Stability against breakup of t d p̄ K⁻

Four point charges move in continuous three-dimensional space, with H = Σ pᵢ²/2mᵢ + Σᵢ<ⱼ qᵢqⱼ/rᵢⱼ and ħ = 1. Particles 1 to 4 are t, d, p̄, K⁻, with charges +1, +1, −1, −1 and masses 26.58, 17.75, 8.88, 4.672 in muon masses, so that energies are in muonic hartree. Only Coulomb forces act, and nothing decays. E is the bottom of the spectrum, at zero total momentum. Labels such as 13 name groups of particles. Is there a bound state, and by how much?

All bounds are rounded outwards (lower ones down, upper ones up), with T and the required −V rounded up. Percentages come from the printed numbers and, except the first trial function's, are rounded down.

By the HVZ theorem the continuum starts at the lowest breakup into two fragments. A trial energy proves binding only against lower bounds on those. A fragment with no attraction counts as 0, and a pair with attraction −g/r and ν = 1/mᵢ + 1/mⱼ has −g²/(2ν). Triples are bounded below by a verified local energy (Barta) or by their pairs. Upper bounds come from Gaussians or from their own breakups. Rounded outwards:
13 (t p̄): g = 1, ν = 1/26.58 + 1/8.88, energy [−3.3282, −3.3281]
14 (t K⁻): g = 1, ν = 1/26.58 + 1/4.672, energy [−1.9868, −1.9867]
23 (d p̄): g = 1, ν = 1/17.75 + 1/8.88, energy [−2.9595, −2.9594]
24 (d K⁻): g = 1, ν = 1/17.75 + 1/4.672, energy [−1.8493, −1.8492]
123 (t d p̄): [−3.4070, −3.3846], at least 1.6% below its pair 13
124 (t d K⁻): [−2.0868, −2.0782], at least 4.6% below its pair 14
134 (t p̄ K⁻): [−3.3337, −3.3281], not shown to be below its pair 13
234 (d p̄ K⁻): [−2.9650, −2.9594], not shown to be below its pair 23

The breakups are:
fragments | their charges | energy
13 + 24 | 0, 0 | [−5.1775, −5.1773]
14 + 23 | 0, 0 | [−4.9463, −4.9461]
123 + 4 | +1, −1 | [−3.4070, −3.3846]
134 + 2 | −1, +1 | [−3.3337, −3.3281]
234 + 1 | −1, +1 | [−2.9650, −2.9594]
124 + 3 | +1, −1 | [−2.0868, −2.0782]
12 + 34 | +2, −2 | 0
The lowest is 13 + 24.

A first trial function is exp(−Σ aᵢⱼrᵢⱼ²), with a₁₃ = 13, a₁₄ = 0.030, a₂₃ = 0.067, a₂₄ = 3.8 and the rest zero. Its kinetic energy is (3/2)Σaν ≈ (3/2)(13 × 0.1502 + 0.030 × 0.2517 + 0.067 × 0.1690 + 3.8 × 0.2704) ≈ 4.50. Each ⟨1/r⟩ is √(8/(πΩ)), where Ω is the pair's resistance in a network of conductances aᵢⱼ: Ω₁₂ = 10.37, Ω₁₃ = 0.07680, Ω₁₄ = 10.47, Ω₂₃ = 10.34, Ω₂₄ = 0.2617, Ω₃₄ = 10.44. The potential energy is 0.4955 − 5.758 − 0.4932 − 0.4963 − 3.119 + 0.4939 ≈ −8.88. The total, about −4.38, is 15% short of −5.1775.

Sums of such Gaussians, with every aᵢⱼ locally optimized as a random search adds terms, under a growing cap on their widths, give in ball arithmetic the upper bounds U. Margins are relative, and rounded down.
Gaussians | U | margin below −5.1775 | seconds
1 | −4.37 | −15.6% | 0.07
3 | −5.00 | −3.43% | 0.2
8 | −5.14 | −0.725% | 0.7
20 | −5.2599 | 1.59% | 1.5
60 | −5.3068 | 2.49% | 3.6
200 | −5.3123 | 2.60% | 14
With one Gaussian, this search didn't improve on the function above.

U first passes −5.1775 with 20 Gaussians. The system is bound, by at least 0.134. A separate splitting of H into triples gives E ≥ −6.067, so the binding energy is at most 0.890.

In the last trial state (⟨1/r⟩ is rounded so as to raise the energy, and ⟨r⟩ is uncertified):
pairs | qᵢqⱼ | ⟨1/r⟩ | ⟨r⟩ | ⟨r⟩ of the pair alone
12 | +1 | 2.4420 | 0.527 | –
13 | −1 | 5.4107 | 0.301 | 0.225
14 | −1 | 2.8410 | 0.542 | 0.377
23 | −1 | 3.7214 | 0.455 | 0.253
24 | −1 | 3.2695 | 0.455 | 0.406
34 | +1 | 2.1762 | 0.613 | –
Its potential energy is thus V ≤ −10.624, and its kinetic energy is found to be T ≤ 18.971/m₁ + 12.131/m₂ + 20.800/m₃ + 7.3488/m₄. For other masses the same state, best dilated, gives E ≤ −V²/(4T). That proves binding if it's below each breakup whose fragments don't have opposite charges, since a 1/r tail binds any that do. For example:
change | T | E ≤ | those breakups ≥ | verdict
m₁ × 0.8 | 5.4909 | −5.138 | −4.982 (13 + 24) | bound
m₁ × 1.25 | 5.1698 | −5.458 | −5.353 (13 + 24) | bound
m₂ × 0.8 | 5.4834 | −5.145 | −5.086 (13 + 24) | bound
m₂ × 1.25 | 5.1758 | −5.451 | −5.258 (13 + 24) | bound
m₃ × 0.8 | 5.8981 | −4.784 | −4.653 (13 + 24) | bound
m₃ × 1.25 | 4.8440 | −5.825 | −5.765 (13 + 24) | bound
m₄ × 0.8 | 5.7057 | −4.945 | −4.872 (13 + 24) | bound
m₄ × 1.25 | 4.9979 | −5.645 | −5.526 (13 + 24) | bound
At the original masses it's enough that −V ≥ 10.490 > √(4 × 5.3125 × 5.1775). The repulsions add up to at most 4.619 and can only raise thresholds, so they could all be 2.9% stronger.

Suppose that only one level of the trial state's symmetry lay below ρ = −5.1775, which isn't proved. With the state's variance of 1.20 and ρ − U ≥ 0.134, Temple's inequality would give E ≥ −5.31237 − 1.20/0.134 ≥ −14.27, no better than −6.067. A further calculation, which weights the residual by the inverse kinetic energy (Lehmann and Goerisch), would give −5.3365. Without the hypothesis, this shows only that some level lies between that value and ρ.